Frustrating spins 1/2 on a doubly bridged pair of tetrahedra

All 8 sites have spin s = 1/2. H = Σ J Sᵢ·Sⱼ over 14 bonds:
J = 3 on 1–2, 2–3, 2–4, 5–7, 6–7, 7–8
J = −1 on 3–6, 4–5
J = x on 1–3, 1–4, 3–4, 5–6, 5–8, 6–8
As x rises from 0, bound the first point x* at which the ground state's total spin changes.

Bounds are rounded outwards (lower ones down, upper ones up), and the intercepts and slopes of the states' lines are rounded up. Percentages come from the printed bounds.

Write H = A + xB. For x ≤ 0, Lieb–Mattis applies to the sublattices {1,3,4,5,6,8} and {2,7}, of spins 6×1/2 = 3 and 2×1/2 = 1, so S = 2. Let E be the lowest energy with S = 2, and F that of the other 4 sectors. Certified diagonalization (<0.1 s) gives, at x = 0:
S | multiplets | energy ≥ | slope ⟨B⟩ ≤
0 | 14 | −6.967 | 1.334
1 | 28 | −7.301 | 1.374
2 | 20 | −7.868 | 1.499
3 | 7 | −2.001 | 1.501
4 | 1 | 3.999 | 1.501

Split B into solvable pieces, with S(…) summing spins:
  0.5 S(1,3,4)² ≥ 0.5×(1/2)×(3/2) = 0.375; likewise S(5,6,8)²
Subtract the squares' s(s+1) terms, 3×0.75 = 2.25. So B ≥ 2×0.375 − 2.25 = −1.5. By Weyl, F ≥ −7.301 − 1.5x while E's state at x = 0 gives E ≤ −7.867 + 1.499x, so x* ≥ 0.566/2.999 ≥ 0.188.

E and F are concave, so they lie above their chords and below their states' lines ⟨A⟩ + x⟨B⟩. The spin holds while one of E's lines is under F's chords, and has changed once one of F's lines is under E's chords. A coarse scan first finds the spin changed at x = 1, so start there.
x = 1: E ≥ −6.37 with line −7.866 + 1.497x, and F ≥ −6.383 (S = 0) with line −5.566 − 0.816x.
  −7.866 + 1.497x minus F's chord is −0.565 at 0 and 0.014 at 1, so x* ≥ 1×0.565/0.579 ≥ 0.975.
  −5.566 − 0.816x minus E's chord is 2.302 at 0 and −0.012 at 1, so x* ≤ 1×2.302/2.314 ≤ 0.995.
x = 0.99: E ≥ −6.3847 with line −7.8663 + 1.4967x, and F ≥ −6.3743 (S = 0) with line −5.5896 − 0.7924x.
  [0, 0.99] is safe: at worst, at 0.99, −6.384 < −6.375.
  −7.8663 + 1.4967x minus F's chord is −0.010267 at 0.99 and 0.0134 at 1, so x* ≥ 0.99 + 0.01×0.010267/0.023667 ≥ 0.9943.
  −5.5896 − 0.7924x minus E's chord is 0.010624 at 0.99 and −0.012 at 1, so x* ≤ 0.99 + 0.01×0.010624/0.022624 ≤ 0.9947.

So 0.9943 ≤ x* ≤ 0.9947. The width is 0.040% of the lower end, and Weyl's bound reached 19% of that end. To first order in x, S = 1 would cross at (−7.301 + 7.868)/(1.499 − 1.374) ≈ 4.54. Classical spins start to cant near 1.00. Further diagonalization finds a ground state with S = 0 at x = 0.997, 1, 1.5, 2, 3, 5 and 10.